The mass polarization in the lowest ²Pᵉ level of Si¹¹⁺, from bounds on energies

Si¹¹⁺ has three electrons around a clamped point nucleus of charge Z = 14. In the continuum, H = Σᵢ(pᵢ²/2 − 14/rᵢ) + Σᵢ<ⱼ 1/rᵢⱼ hartree. The sector ²Pᵉ has spin 1/2, L = 1 and even parity, with multiplets at E₁ ≤ E₂ ≤ …. Enclose the mean of A = Σᵢ<ⱼ pᵢ·pⱼ in the exact state at E₁.

Bounds, including those on the percentage change in the shift, are rounded outwards (lower ones down, upper ones up). Widths and that change come from the printed bounds.

Let E(s) be the lowest ²Pᵉ level of H + sA. Using the exact state as a trial function for it gives E(s) ≤ E₁ + s⟨A⟩. So an upper bound on E₁ and a lower bound on E(s) confine ⟨A⟩, from below if s > 0 and from above if s < 0. With 300 Gaussians exp(−Σ aᵢⱼ rᵢ·rⱼ) times one component of u × v, with u and v linear in the rᵢ, projected on ²Pᵉ, E₁ ≤ −138.138244. That state has ⟨A⟩ = 12.57, which isn't a bound. A separate calculation gives E₁ ≥ −138.139 and E₂ ≥ −127.752.

With T the kinetic energy, (Σpᵢ)² ≥ 0 gives A ≥ −T, and Σ(pᵢ − pⱼ)² ≥ 0 gives A ≤ 2T. The virial theorem has ⟨T⟩ = −E₁, so for free −138.139 ≤ ⟨A⟩ ≤ 276.278.

Temple's inequality for H + sA needs a lower bound ρ on its second level. The kinetic energy T + sA is at least (1 − s)T for s > 0, and (1 − 2|s|)T for s < 0. By dilation, −127.752 divided by the same factor will do. It sinks to −138.138244 at s = 0.075 and s = −0.038, which limits the steps. We reoptimize the Gaussians for each s, and use the form of the inequality that weights the residual by inverse kinetic energy, in ball arithmetic. The sixth column is the width of E(s)'s enclosure divided by the size of s.
s | ρ | E(s) ≤ | E(s) ≥ | ⟨A⟩ | width per step | seconds
−0.02 | −133.075 | −138.414277 | −138.414865 | ≤ 13.84 | 0.029 | 16
−0.005 | −129.043 | −138.202609 | −138.202931 | ≤ 12.938 | 0.064 | 15
−0.002 | −128.266 | −138.163621 | −138.163915 | ≤ 12.836 | 0.15 | 15
−0.0005 | −127.880 | −138.144542 | −138.144831 | ≤ 13.174 | 0.58 | 14
0.0005 | −127.816 | −138.131977 | −138.132263 | ≥ 11.962 | 0.57 | 14
0.002 | −128.009 | −138.113359 | −138.113656 | ≥ 12.294 | 0.15 | 14
0.005 | −128.394 | −138.076953 | −138.077252 | ≥ 12.198 | 0.060 | 15
0.02 | −130.360 | −137.911419 | −137.911854 | ≥ 11.31 | 0.022 | 16

The best steps are 0.002 and −0.002, so 12.294 ≤ ⟨A⟩ ≤ 12.836, a width of 0.39% of the kinetic energy. At s = 0 the same inequality gives E₁ ≥ −138.138533, a width of only 2.9×10⁻⁴. The upper bounds at s = 0 and ±0.02 bend as −62s², so a step costs about 62|s| + 2.9×10⁻⁴/|s|. That is least at |s| = 0.0022, where the two sides add up to 0.54, against the actual 0.54.

To first order a nucleus of mass M shifts the level by ⟨(Σpᵢ)²⟩/2M = (−E₁ + ⟨A⟩)/M. With −138.138533 ≤ E₁ ≤ −138.138244, the numerator lies in [150.43, 150.98]. In this level, 1s2p² at large Z, the momenta are proved to be parallel on average, which adds 8.89 to 9.30% to the shift that reduced masses alone would give.